Rabi model: bounds on ⟨a†a⟩

A doublet (σz = ±1, σ₊ = σ₋† = |↑⟩⟨↓|) couples to an untruncated oscillator a. In units of a's quantum,
H = a†a + 0.25σz + 0.8(a + a†)(σ₊ + σ₋).
Enclose ⟨a†a⟩ in the lowest of the states that H connects to |0,↓⟩ (no quanta).

Bounds are rounded outwards (lower ones down, upper ones up), and pivots are rounded down. Widths come from the printed numbers.

aσ₊ annihilates |0,↓⟩, and a†σ₊ and a†σ₋ alternately generate |0,↓⟩, |1,↑⟩, |2,↓⟩, |3,↑⟩, |4,↓⟩, …. In this chain d(n) = ⟨n|H|n⟩ and β(n) = ⟨n−1|H|n⟩², counting sites from 0.
|2j,↓⟩: d(2j) = 2j − 0.25, β(2j) = 0.64(2j).
|2j+1,↑⟩: d(2j+1) = (2j+1) + 0.25 = 2j + 1.25, β(2j+1) = 0.64(2j+1).
Thus d = −0.25, 1.25, 1.75, 3.25, 3.75, 5.25, 5.75, 7.25, … and β = 0, 0.64, 1.28, 1.92, 2.56, 3.2, 3.84, 4.48, ….

The lowest state is a trial state for H + εa†a, whose lowest level therefore obeys E(ε) ≤ E(0) + ε⟨a†a⟩. So E(0) is needed from above, and E(±ε) from below. The state ψ = (100, −61, 36, −15, 6, −2, 1) has Σψ² = 15283 and Σdψ² = −2500 + 4651.25 + 2268 + 731.25 + 135 + 21 + 5.75 = 5312.25, and the links subtract 2(6100√0.64 + 2196√1.28 + 540√1.92 + 90√2.56 + 12√3.2 + 2√3.84) ≥ 16564.2, so ⟨H⟩ ≤ (5312.25 − 16564.2)/15283 ≤ −0.7362. Its own value of a†a, (3721 + 2592 + 675 + 144 + 20 + 6)/15283 ≈ 0.468, is no bound.

For ε = 0.05, d(2j) = 2.1j − 0.25 and d(2j+1) = 2.1j + 1.3. For any weight q > 0, a link can lower the energy by at most qψ(n)² + (β/q)ψ(n−1)², by a completed square. So H ≥ diag R, with R(n) = d(n) − q(n) − β(n+1)/q(n+1) and q(0) = 0. The weights q(2j) = 0.8(2j) and q(2j+1) = 0.8(2j+1) give
R(2j) = 2.1j − 0.25 − 0.8(2j) − 0.8 = 0.5j − 1.05,
R(2j+1) = 2.1j + 1.3 − 0.8(2j+1) − 0.8 = 0.5j − 0.3.
Beyond site 6, R(n) ≥ R(8) = 0.95 ≥ x = −0.7144, so there the pivots of H − x, eliminated inwards by p(n) = d(n) − x − β(n+1)/p(n+1), are at least q(n). From q(7) = 5.6, rounding down:
p(6): 6.7644 − 4.48/5.6 → 5.9644
p(5): 6.2144 − 3.84/5.9644 → 5.5705
p(4): 4.6644 − 3.2/5.5705 → 4.0899
p(3): 4.1144 − 2.56/4.0899 → 3.4884
p(2): 2.5644 − 1.92/3.4884 → 2.014
p(1): 2.0144 − 1.28/2.014 → 1.3788
p(0): 0.4644 − 0.64/1.3788 → 0.0002
All are positive, so E(0.05) ≥ −0.7144.

For ε = −0.05, d(2j) = 1.9j − 0.25 and d(2j+1) = 1.9j + 1.2. The same q gives R(2j) = 0.3j − 1.05 and R(2j+1) = 0.3j − 0.4. Beyond site 6, R(n) ≥ R(8) = 0.15 ≥ x = −0.7613, and from q(7) = 5.6:
p(6): 6.2113 − 4.48/5.6 → 5.4113
p(5): 5.7613 − 3.84/5.4113 → 5.0516
p(4): 4.3113 − 3.2/5.0516 → 3.6778
p(3): 3.8613 − 2.56/3.6778 → 3.1652
p(2): 2.4113 − 1.92/3.1652 → 1.8047
p(1): 1.9613 − 1.28/1.8047 → 1.252
p(0): 0.5113 − 0.64/1.252 → 0.0001
So E(−0.05) ≥ −0.7613.

Hence ⟨a†a⟩ ≥ (−0.7144 + 0.7362)/0.05 = 0.436 and ⟨a†a⟩ ≤ (−0.7362 + 0.7613)/0.05 = 0.502. With more digits in the energies, and ⟨a†a⟩ ≈ 0.468 as the scale:
last site kept | ε | lower | upper | width/⟨a†a⟩
3 | ±0.1 | 0.32 | 0.63 | 0.66
3 | ±0.01 | −0.54 | 1.48 | 4.3
3 | ±0.001 | −9.6 | 10.5 | 43
6 | ±0.1 | 0.41 | 0.54 | 0.28
6 | ±0.01 | 0.460 | 0.476 | 0.034
6 | ±0.001 | 0.444 | 0.492 | 0.10
10 | ±0.1 | 0.41 | 0.54 | 0.28
10 | ±0.01 | 0.462 | 0.474 | 0.026
10 | ±0.001 | 0.4675 | 0.4687 | 0.0026

The curvature −E″(0) ≈ 1.1 adds about 1.1|ε| to the width at small ε, while errors in the energies are divided by |ε|. From the row with last site 10 and ε = ±0.001, 0.4675 ≤ ⟨a†a⟩ ≤ 0.4687.